Low levels of the Yukawa (Debye–Hückel) potential, bounded by tangent power laws

In the continuum in three dimensions, H = −½∇² + V(r) in atomic units, with V(r) = −e^(−0.01r)/r. A level (n,ℓ) has n radial nodes and angular momentum ℓ. Bound (0,0), (0,1), (1,0), (0,2), (0,3), (2,0), (1,2), (0,4) and (3,0), with errors relative to each level's binding energy.

Bounds are rounded outwards (lower ones down, upper ones up). Errors and gaps come from the printed numbers.

Here V′ = (1/r + 0.01)e^(−0.01r)/r is positive, and V″ = −(2/r² + 0.02/r + 0.0001)e^(−0.01r)/r. If V is a convex function of h(r), each tangent c + a h lies below V and bounds every level from below, by min–max. Concavity gives upper bounds. Any contact radius t is valid. The tables round the best t, and give the tangent's a and c, the level in the potential a h, and the bound that results. Errors are measured from the middle of the node count's intervals, in the last table.

For h = −1/r, rV″ + 2V′ = −0.0001e^(−0.01r) is negative, so V is concave in h. Then a = (1 + 0.01t)e^(−0.01t) and c = 0.01e^(−0.01t). The Coulomb levels give E ≤ c − 0.5a²/N², with N = n + ℓ + 1. This is best where t³V′ = (t + 0.01t²)e^(−0.01t) equals N².
level | N | t | a | c | level of a h | upper | error
(0,0) | 1 | 1 | 0.9999503 | 0.0099005 | −0.4999503 | −0.490049 | 0.0052%
(0,1) | 2 | 4 | 0.9992210 | 0.0096079 | −0.1248053 | −0.115197 | 0.042%
(1,0) | 2 | 4 | 0.9992210 | 0.0096079 | −0.1248053 | −0.115197 | 0.083%
(0,2) | 3 | 9 | 0.996185 | 0.0091393 | −0.0551325 | −0.045993 | 0.15%
(0,3) | 4 | 16.2 | 0.9882127 | 0.0085044 | −0.0305176 | −0.022013 | 0.39%
(2,0) | 3 | 9 | 0.99618 | 0.009139 | −0.055132 | −0.04599 | 0.45%
(1,2) | 4 | 16.2 | 0.988213 | 0.008504 | −0.030518 | −0.02201 | 0.98%
(0,4) | 5 | 26 | 0.971525 | 0.0077105 | −0.0188772 | −0.011166 | 0.89%
(3,0) | 4 | 16.2 | 0.988213 | 0.008504 | −0.030518 | −0.02201 | 1.5%

From below, V ≥ −1/r gives E ≥ −0.5/N²: −0.5000 for (0,0), −0.1250 for (0,1), −0.1250 for (1,0), −0.0556 for (0,2), −0.0313 for (0,3), −0.0556 for (2,0), −0.0313 for (1,2), −0.0200 for (0,4) and −0.0313 for (3,0).

A validated node count gives the true levels. They are shown with the gap between the best bounds above, the uncertified mean radius, and the local power 1 + rV″/V′ there:
level | E between | envelope gap | ⟨r⟩ | power
(0,0) | −0.4900746 and −0.4900744 | 2.0% | 1.50 | −1.00
(0,1) | −0.1152453 and −0.1152452 | 8.5% | 5.01 | −1.00
(1,0) | −0.1152933 and −0.1152932 | 8.5% | 6.01 | −1.00
(0,2) | −0.0460615 and −0.0460614 | 21% | 10.6 | −1.01
(0,3) | −0.0220988 and −0.0220987 | 42% | 18.3 | −1.03
(2,0) | −0.046199 and −0.046198 | 21% | 13.6 | −1.02
(1,2) | −0.022228 and −0.022227 | 42% | 21.3 | −1.04
(0,4) | −0.0112662 and −0.0112661 | 78% | 28.4 | −1.06
(3,0) | −0.022357 and −0.022356 | 42% | 24.3 | −1.05

Of the eight steps between these levels in order of energy, the envelopes prove (0,0) < (1,0), (0,1) < (2,0), (0,2) < (3,0) and (0,3) < (0,4). Concavity in −1/r itself (Baumgartner–Grosse–Martin) puts (1,0) below (0,1) and (1,2) below (0,3), in fact by 0.000048 and 0.00013.